Moment hierarchy for the spin-1 Heisenberg model on an eight-coordinated tetragonal net, J = (1, 0.8)

Spins 1 sit on an infinite eight-coordinated tetragonal net. Its 3D cell has four sites (A1 to A4), and A2(0,−1,0) is A2 shifted by (0,−1,0) cells. Each cell's 16 bonds form two symmetry classes:
class 1, J₁ = 1: A1–A2, A1–A2(0,−1,0), A1–A4, A1–A4(−1,0,0), A2–A3, A2–A3(−1,0,0), A3–A4, A3–A4(0,1,0) (making sheets)
class 2, J₂ = 0.8: A1–A2(0,0,−1), A1–A2(0,−1,1), A1–A4(0,0,1), A1–A4(−1,0,−1), A2–A3(0,0,−1), A2–A3(−1,0,1), A3–A4(0,0,−1), A3–A4(0,1,1) (making separate nets)
H = Σ J Sᵢ·Sⱼ counts each bond once, with ħ = 1. Bound the ground-state energy per site, e.

Bounds and proved ranges are rounded outwards (lower ends down, upper ends up), and a tiny safety margin can shift even round values. Gaps and percentages come from the printed numbers.

Let c₁, c₂ be the means of ⟨S·S⟩ over each class. Then e = 2c₁ + 1.6 c₂. Squares give a first bound. Their four-spin terms cancel by S×S = iS, and an unbonded pair is given its extreme S·S.
Let S be A1's spin, and L₁ the sum over A2, A2(0,−1,0), A4, A4(−1,0,0) and L₂ the sum over A2(0,0,−1), A2(0,−1,1), A4(0,0,1), A4(−1,0,−1). For U = −8.1 S − L₁ − 0.8 L₂ + iS×(L₁ + 0.8 L₂) and V = 8.1 + S·(L₁ + 0.8 L₂),
  0 ≤ U†·U + V² = 196.83 + 45.6 S·L₁ + 36.96 S·L₂ + 3L₁² + 4.8 L₁·L₂ + 1.92 L₂².
On average S·L₁ = 4c₁, S·L₂ = 4c₂, L₁² ≤ 20, L₁·L₂ ≤ 16 and L₂² ≤ 20, so 182.4 c₁ + 147.84 c₂ ≥ −372.03.
Multiplying by 0.01082 gives e ≥ −4.02537 + R, with the remainder R = 0.02644 c₁ + 0.00038 c₂ (rounded away from zero). Since c₁ ≥ −2 and c₂ ≥ −2, R ≥ −0.05364. So e ≥ −4.0791.

Any state bounds e from above. These repeat a unit along the given cell vectors, perhaps with commuting or disjoint gates on top, so that interval arithmetic can evaluate them on the infinite lattice.
optimized unit | repeated by | e ≤
four unentangled spins | (1,0,0) (0,1,0) (0,0,1) | −3.6 + 10⁻⁶
four spins with 16 commuting gates exp(−iθSᶻSᶻ), one a bond, in local axes | (1,0,0) (0,1,0) (0,0,1) | −3.8350
two 10-site clusters | (1,1,−2) (1,0,1) (0,1,2) | −3.7081
two 10-site clusters joined by six 3-site and one 2-site gate | (1,1,−2) (1,0,1) (0,1,2) | −3.7602

The matrix ⟨P†Q⟩ over any list of operators is positive semidefinite in every state. A ground state averaged over symmetries keeps its energy, so entries can be equated under translations and 16 point operations, and many vanish or coincide by spin symmetries and time reversal. Optimizing over the remaining entries, or moments, is a semidefinite program, whose dual certificate is verified in interval arithmetic. The list is centred on A1, with 1 included, and reach is the sum of an operator's sites' distances from the centre, in bonds. For example, with A1, A2, A2(0,0,−1) as sites 0 to 2, the matrix's real part, summed over components, includes
P \ Q | S₀ | S₁ | S₂ | iS₀×S₁ | iS₀×S₂
S₀ | 2 | c₁ | c₂ | −c₁ | −c₂
S₁ | c₁ | 2 | ⟨S₁·S₂⟩ | c₁ | 0
S₂ | c₂ | ⟨S₁·S₂⟩ | 2 | 0 | c₂
iS₀×S₁ | −c₁ | c₁ | 0 | 4 − c₁ − ⟨(S₀·S₁)²⟩ | 2⟨S₁·S₂⟩ − Re⟨(S₀·S₁)(S₀·S₂)⟩
iS₀×S₂ | −c₂ | 0 | c₂ | 2⟨S₁·S₂⟩ − Re⟨(S₀·S₁)(S₀·S₂)⟩ | 4 − c₂ − ⟨(S₀·S₂)²⟩

rung | operators added (how many) | moments | e ≥ | relative gap to −3.8350 | uncertified c₁, c₂ | seconds
1 | Sᵢ to reach 1 (9) | 11 | −7.2001 | 88% | −2.00, −2.00 | <0.1
2 | Sᵢ to reach 2 (39) | 62 | −7.2001 | 88% | −2.00, −2.00 | <0.1
3 | Sᵢ·Sⱼ on bonds to reach 1 (8) | 74 | −7.2001 | 88% | −2.00, −2.00 | <0.1
4 | Sᵢ×Sⱼ on bonds to reach 1 (8) | 74 | −4.1113 | 7.2% | −1.16, −1.12 | <0.1
5 | rank-2 SᵢSⱼ on bonds to reach 1 (8) | 74 | −4.1113 | 7.2% | −1.16, −1.12 | <0.1
6 | products of spins two steps apart to reach 2 (174) | 899 | −3.9531 | 3.1% | −1.12, −1.08 | 0.6
7 | three-spin products to reach 2 (112) | 1149 | −3.9459 | 2.9% | −1.11, −1.07 | 2
8 | Sᵢ to reach 3 (119); Sᵢ·Sⱼ on bonds to reach 3 (64); Sᵢ×Sⱼ on bonds to reach 3 (64); rank-2 SᵢSⱼ on bonds to reach 3 (64) | 3930 | −3.9060 | 1.9% | −1.10, −1.06 | 29
Rank 2 is the symmetric traceless part of the tensor product, and pairs two steps apart get all three products. Three-spin products live on connected triples, as Sᵢ(Sⱼ·Sₖ) and Sᵢ·(Sⱼ×Sₖ). The levels of an eight-arm star require 4c₁ + 4c₂ ≥ −9, but rungs 1, 2, 3, 4 and 5 have −16.00, −16.00, −16.00, −9.12 and −9.12. Rung 6 has −8.80.

Starting from rung 7's −3.9459, each group of operators is either dropped or extended by one shell, and the extensions' gains were used to choose rung 8:
operators | e ≥ if dropped | next reach (how many) | moments | e ≥ if extended
Sᵢ | −4.0963 | 3 (119) | 2952 | −3.9117
Sᵢ·Sⱼ on bonds | −3.9559 | 3 (64) | 1797 | −3.9457
Sᵢ×Sⱼ on bonds | −3.9895 | 3 (64) | 2401 | −3.9165
rank-2 SᵢSⱼ on bonds | −3.9459 | 3 (64) | 2961 | −3.9459
products of spins two steps apart | −4.0539 | not run | – | –
three-spin products | −3.9531 | not run | – | –
Dropping Sᵢ costs most, 0.1504 or 136% of that rung's gap. Of the extensions that were run, that of Sᵢ gains most, 0.0342 or 31% of that rung's gap. Adding Sᵢ×Sⱼ on bonds gained 3.0888 at first, but only 0.0436 of that is lost by dropping them now.

Rung 8 raises the −4.0791 worked out above to −3.9060, with a separate certificate that isn't printed. So −3.9060 ≤ e ≤ −3.8350, which is 0.2350 to 0.3060 below the unentangled state's −3.6. Quantum Monte Carlo on 1440 sites at temperature 1/20 gives an uncertified −3.8675 ± 0.0009, 54% of the way from the lower bound to the upper. Minimizing and maximizing a mean under rung 7 and e ≤ −3.8350 bounds it too.
symmetry-averaged mean | rung 8, uncertified | best trial state | proved range
c₁ | −1.102 | −1.079 | −1.179 to −0.991
c₂ | −1.064 | −1.048 | −1.158 to −0.924
S·S on A1–A1(0,0,1) (2 steps) | 0.963 | not run | ≥ 0.787
S·S on A1–A3 (2 steps) | 0.951 | not run | ≥ 0.760
S·S on A1–A2(0,0,1) (3 steps) | −0.946 | not run | −1.166 to −0.589
S·S on A1–A2(1,0,0) (3 steps) | −0.947 | not run | −1.137 to −0.617

At other values of the spin S, rung 7 and a state with commuting gates, its repeating unit and angles chosen afresh for each row, give these bounds, beside the rung's uncertified means, all divided by S²:
S | e/S² ≥ | e/S² ≤ | relative gap | c₁ | c₂ | S·S on A1–A1(0,0,1)
1/2 | −4.3335 | −4.0841 | 6.1% | −1.25 | −1.15 | 0.94
3/2 | −3.8223 | −3.7550 | 1.8% | −1.07 | −1.05 | 0.98
2 | −3.7630 | −3.7157 | 1.3% | −1.05 | −1.04 | 0.98
5/2 | −3.7285 | −3.6922 | 0.98% | −1.04 | −1.03 | 0.99
3 | −3.7060 | −3.6767 | 0.80% | −1.03 | −1.02 | 0.99